Gap at charge neutrality of a Dirac cone in a hexagonal superlattice with plane group p31m

In the infinite plane, H = σ·p + U + mσz with p = −i∇ and

U = −0.5 C₁ + 0.3 C₂
m = 0.5
C₁ = cos(2x − y) + cos(x − 2y) + cos(x + y)
C₂ = sin(3x − 2y) + sin(3x − y) − sin(2x − 3y) − sin(2x + y) − sin(x − 3y) − sin(x + 2y)

The coordinates are the phases of the reciprocal basis vectors b₁ and b₂, the second anticlockwise of the first, and energies are in units of ħ|b₁| times the cone's velocity. Reciprocal vectors G = (h, j) have integer entries, and |G|² = h² + hj + j². Number the bands in order as …, −1, 1, …, continuing from the bare cones. Bound Δ = min E₁(k) − max E₋₁(k).

Bounds, including those on ‖W‖ and |k| below, are rounded outwards (lower ones down, upper ones up). Percentages and bounds on Δ come from the printed numbers.

Subdivision bounds the two entries of W = U + mσz: −1.01 ≤ 0.5 − 0.5 C₁ + 0.3 C₂ ≤ 2.21 and −2.01 ≤ −0.5 − 0.5 C₁ + 0.3 C₂ ≤ 1.21. So ‖W‖ ≤ 2.21.

H has no lowest level, so a truncated matrix A gives no bound by itself. In the window |E| < 0.68, and for |k| ≤ 0.578, an omitted wave keeps a margin d = |G| − 0.578 − 2.21 − 0.68. If every d is positive, the omitted block of H − E has an inverse between ±1/d, even while W is being switched on. So by the Schur complement, with N states kept, bands −1 and 1 lie between levels N/2 and N/2 + 1 of A − R and the same levels of A + R, where R = Σ W|p⟩⟨p|W/d over the omitted states. A bound counts only if it falls inside the window. Where a coarse search puts the edges:

states | least d | E₋₁ at Γ, in A | certified | E₁ at Γ, in A | certified
14 | (√3 − 0.578) − 2.89 ≈ −1.74 | −0.5000 | no bound | 0.5000 | no bound
38 | (√7 − 0.578) − 2.89 ≈ −0.82 | −0.4245 | no bound | 0.3459 | no bound
86 | (√13 − 0.578) − 2.89 ≈ 0.14 | −0.3691 | [−0.48, 0.45] | 0.3193 | [−0.17, 0.55]
170 | (√25 − 0.578) − 2.89 ≈ 1.53 | −0.3623 | [−0.3665, −0.3578] | 0.3138 | [0.3117, 0.3159]
242 | (√36 − 0.578) − 2.89 ≈ 2.53 | −0.36106 | [−0.36132, −0.36078] | 0.31367 | [0.31336, 0.31396]

In A, E₋₁ is too low with 14, 38, 86 or 170 states, and E₁ is too high with 14, 38 or 86 states. The lattice's symmetries, with the spin turned to match and time reversed for each reflection, leave 1/6 of the zone, a quadrilateral with corners Γ = (0, 0), M = (1/2, 0), M′ = (0, 1/2) and K = (1/3, 1/3).

k | bare cones | E₋₁ | E₁
Γ | 0, 0 | [−0.362, −0.360] | [0.313, 0.314]
M | −0.50, 0.50 | [−0.539, −0.537] | [0.479, 0.481]
K | −0.58, 0.58 | [−0.582, −0.579] | [0.515, 0.517]

A is affine in k. On a triangle, the top Ritz value of A + R in the centre's states up to band −1 is convex, and so greatest at a corner. Six triangles give E₋₁ ≤ −0.333:

corners | top Ritz value there
Γ, (0, 1/4), (1/6, 1/6) | −0.333, −0.407, −0.419
Γ, (1/4, 0), (1/6, 1/6) | −0.333, −0.407, −0.419
(0, 1/4), M′, (1/6, 1/6) | −0.410, −0.525, −0.419
(1/6, 1/6), M′, K | −0.418, −0.520, −0.566
(1/6, 1/6), M, K | −0.418, −0.520, −0.566
(1/4, 0), M, (1/6, 1/6) | −0.410, −0.525, −0.419

For E₁, add to A − R a large multiple of the projector on the centre's states up to band −1. By its rank, the least eigenvalue is still at most the level that bounds E₁. That is concave, and so least at a corner. Six triangles give E₁ ≥ 0.286:

corners | least eigenvalue there
Γ, (0, 1/4), (1/6, 1/6) | 0.286, 0.358, 0.369
Γ, (1/4, 0), (1/6, 1/6) | 0.286, 0.358, 0.369
(0, 1/4), M′, (1/6, 1/6) | 0.360, 0.467, 0.369
(1/6, 1/6), M′, K | 0.368, 0.463, 0.502
(1/6, 1/6), M, K | 0.368, 0.463, 0.503
(1/4, 0), M, (1/6, 1/6) | 0.360, 0.467, 0.369

Conversely, E₋₁ ≥ −0.36132 at Γ and E₁ ≤ 0.31396 there too, so Δ ≤ 0.67528. The slack is the distance to that, as a share of its size. Now bisect the worst cell repeatedly, each half keeping its parent's bound if that is better.

triangles | max E₋₁ ≤ | min E₁ ≥ | Δ ≥ | slack | time
6 + 6 | −0.333 | 0.286 | 0.619 | 8.3% | 1.3 s
24 + 24 | −0.3607 | 0.3133 | 0.6740 | 0.19% | 5.9 s

So 0.6740 ≤ Δ ≤ 0.67528. Discarding the cells whose bounds rule them out puts the maximum within 0.037 of Γ and the minimum within 0.037 of Γ, up to symmetry.